Heat-bath dynamics of the Blume–Emery–Griffiths chain

Each site of an infinite chain has a spin +, 0 or −. A configuration's weight has a factor 4 for each bond ++ or −−, 1/2 for each spin 0 and 2 for each spin +. At rate 1 each site is redrawn given all the others. Bound the generator's gap Δ in equilibrium.

All bounds are rounded outwards (lower ones down, upper ones up). The percentage width comes from the printed bounds.

Minus the generator is H = Σhᵢ, with projectors hᵢ = 1 − (conditional average over site i). In each context, with a dot for that site, the odds of +:0:− are
64:1:2 in +·+
16:1:2 in +·0 0·+
16:1:8 in +·− −·+
4:1:2 in 0·0
4:1:8 in 0·− −·0
4:1:32 in −·−

Path coupling gives Δ ≥ κ if a one-site difference between two copies always heals faster, by κ, than it spreads. The difference heals at rate 1, and spreads at the total variation by which it shifts a neighbour's law. When the site beyond is +, 0, −, that is:
difference | either side | worst total
+/0 | 144/1273, 36/133, 108/325 | 216/325
+/− | 528/1675, 132/247, 504/925 | 1008/925
0/− | 102/475, 30/91, 120/481 | 60/91
So κ = 1 − 1008/925 = −83/925, which fails.

On 2 free sites (in parentheses) between fixed ones, the slowest blocks of H are
+(++,+0,+−,0+,00,0−,−+,−0,−−)− (and 1 more with this spectrum): eigenvalues 0, 0.594, 0.964, 1.04, 1.41, …
0(++,+0,+−,0+,00,0−,−+,−0,−−)0: [[546,−91,−182,−91,0,0,−182,0,0], [−1456,2379,−182,0,−247,0,0,−494,0], [−1456,−91,2744,0,0,−133,0,0,−1064], [−1456,0,0,2379,−247,−494,−182,0,0], [0,−988,0,−988,2964,−494,0,−494,0], [0,0,−532,−988,−247,2831,0,0,−1064], [−1456,0,0,−91,0,0,2744,−133,−1064], [0,−988,0,0,−247,0,−532,2831,−1064], [0,0,−532,0,0,−133,−532,−133,1330]]/1729, characteristic polynomial x(x − 2)⁴(1729x² − 2420x + 763)(1729x² − 4496x + 2839), eigenvalues 0, 0.480, 0.920, 1.08, 1.52, …
0(++,+0,+−,0+,00,0−,−+,−0,−−)− (and 1 more with this spectrum): eigenvalues 0, 0.468, 0.941, 1.06, 1.53, …
−(++,+0,+−,0+,00,0−,−+,−0,−−)−: characteristic polynomial x(x − 2)⁴(12025x² − 17054x + 5317)(12025x² − 31046x + 19309), eigenvalues 0, 0.463, 0.955, 1.04, 1.54, …

A short certificate, checked exactly, is M = {h₁,h₂} + ΣᵢΣ_P aᵢ(P) Pᵢ ≥ 0, where h = ΣP, with one projector P for each context:
context | a₁, a₂ | 1 − Σa
+·+, 0·0, −·− | 0.4, 0.51 | 0.09
+·0 | 0.3, 0.61 | 0.09
+·− | 0.22, 0.69 | 0.09
0·+ | 0.6, 0.31 | 0.09
0·− | 0.45, 0.46 | 0.09
−·+ | 0.7, 0.21 | 0.09
−·0 | 0.48, 0.43 | 0.09
The anticommutators have total weight 1 at distance 1, as in H², and farther terms commute and have products ≥ 0. So the translates of M add up to at most H² − 0.09H, and Δ ≥ 0.09.

The transfer matrix on +, 0, − is [[16,1,2], [4,1,2], [4,1,8]]/2. From 2x³ − 25x² + 69x − 18 = 0 its top eigenvalue is 8.618, with left vector (1, 0.07594, 0.2330) and right (1, 0.3038, 0.4660). Unrounded, these give P(++) = 0.8203, P(+0) = 0.0156, P(+−) = 0.0478, P(0+) = 0.0156, P(00) = 0.0012, P(0−) = 0.0036, P(−+) = 0.0478, P(−0) = 0.0036, P(−−) = 0.0445.

Upper bounds. A test function Σₓe^(ikx)uₓ gives Δ ≤ f/S, its Dirichlet form over its variance, per site. Below, [w] is 1 where the string w occurs and 0 elsewhere. For u = spin at k = 0, f sums probability × rate × |change|² over one direction of each move that contributes: +(0→+)+ 0.0119 × 64/67 × 1; +(0→+)0 0.000904 × 16/19 × 1; +(0→+)− 0.00277 × 16/25 × 1; +(−→+)+ 0.0238 × 64/67 × 4; +(−→+)0 0.00181 × 16/19 × 4; +(−→+)− 0.0222 × 16/25 × 4; +(−→0)+ 0.0238 × 1/67 × 1; +(−→0)0 0.00181 × 1/19 × 1; +(−→0)− 0.0222 × 1/25 × 1; 0(0→+)+ 0.000904 × 16/19 × 1; 0(0→+)0 0.0000686 × 4/7 × 1; 0(0→+)− 0.000211 × 4/13 × 1; 0(−→+)+ 0.00181 × 16/19 × 4; 0(−→+)0 0.000137 × 4/7 × 4; 0(−→+)− 0.00168 × 4/13 × 4; 0(−→0)+ 0.00181 × 1/19 × 1; 0(−→0)0 0.000137 × 1/7 × 1; 0(−→0)− 0.00168 × 1/13 × 1; −(0→+)+ 0.00277 × 16/25 × 1; −(0→+)0 0.000211 × 4/13 × 1; −(0→+)− 0.000646 × 4/37 × 1; −(−→+)+ 0.0222 × 16/25 × 4; −(−→+)0 0.00168 × 4/13 × 4; −(−→+)− 0.0207 × 4/37 × 4; −(−→0)+ 0.0222 × 1/25 × 1; −(−→0)0 0.00168 × 1/13 × 1; −(−→0)− 0.0207 × 1/37 × 1. S is the Fourier sum of the covariances at all distances, and both come from unrounded values. The best few distinct bounds from each length of string, with k the best multiple of π/2 or π/3 for each u:
u | mean | covariance at distance 0, 1, … | k | S | f | Δ ≤
spin | 0.788 | 0.359, 0.149, 0.0620 | 0 | 0.869 | 0.250 | 0.288
[+] | 0.884 | 0.103, 0.0394, 0.0163 | 0 | 0.2376 | 0.07419 | 0.313
[−] | 0.0959 | 0.0867, 0.0353, 0.0147 | 0 | 0.208 | 0.0607 | 0.292
[0] − [−] | −0.0756 | 0.111, 0.0327, 0.0132 | 0 | 0.221 | 0.0868 | 0.393
[++] | 0.820 | 0.147, 0.0886, 0.0340 | 0 | 0.441 | 0.173 | 0.393
[−−] | 0.0445 | 0.0425, 0.0187, 0.00761 | 0 | 0.1060 | 0.04263 | 0.403
[+++] | 0.762 | 0.182, 0.127, 0.0763 | 0 | 0.6885 | 0.3167 | 0.460
[−−−] | 0.0207 | 0.0202, 0.00917, 0.00403 | 0 | 0.05224 | 0.02638 | 0.505
Optimizing u on 2, 3, 4, 5 sites (6, 18, 54, 162 parameters, 0.2 s) gives Δ ≤ 0.283, 0.276, 0.274, 0.273 at k = 0.

Lower bounds. Let εₘ be the least nonzero level of m consecutive terms with the worst fixed boundary. Terms more than 1 apart commute, so their products are ≥ 0, and ‖h‖ ≤ 1. Squaring the block and adding its translates, as Knabe did, then gives Δ ≥ (mεₘ − 1)/(m − 1). Gosset and Mozgunov's weights j(m + 1 − j) on the terms give (35/32)(ε₅ − 1/7) at m = 5. More flexibly, a semidefinite program makes Σᵢⱼhᵢhⱼ/(m − |i − j|) − γΣhᵢ/m + Y⊗1 − 1⊗Y ≥ 0 on the block, where Y acts on the excited states of m − 1 terms, within each class of strings that they connect. Over all translates Y cancels and only distant products are missing, so H² ≥ γH and Δ ≥ γ.
m | largest matrix | εₘ ≥ | that boundary | Knabe | Gosset–Mozgunov | unknowns in Y | γ | seconds
2 | 9 | 0.4627 | −…− | none | none | 27 | 0.101 | 0.06
3 | 27 | 0.3061 | −…− | none | 0.00847 | 324 | 0.176 | 0.2
4 | 81 | 0.2528 | −…− | 0.00373 | 0.0628 | 3159 | 0.225 | 12
5 | 243 | 0.2352 | −…− | 0.044 | 0.101 | – | not run | 0.4

What mattered at m = 3. Each version of that inequality is limited by a worst block state (uncertified), whose products at distance 0, 1, … add up to about the best γ, in units of its energy. With Y = 0 it has 25, 50, 25% of its energy on successive terms, whereas Y forces equal shares.
version | % of its energy in the leading contexts | products by distance | γ
Y = 0 | −·−: 39, +·−: 26, −·+: 26, 0·−: 3, the rest: 6 | 1.000, −1.043, 0.008 | none
no products beyond distance 1 | −·−: 32, +·−: 27, −·+: 27, +·+: 5, the rest: 9 | 1.000, −0.892 | 0.108
full | +·−: 30, −·+: 30, −·−: 22, +·+: 10, the rest: 8 | 1.000, −0.851, 0.027 | 0.176

So 0.225 ≤ Δ ≤ 0.273, a width of 18% of the upper bound.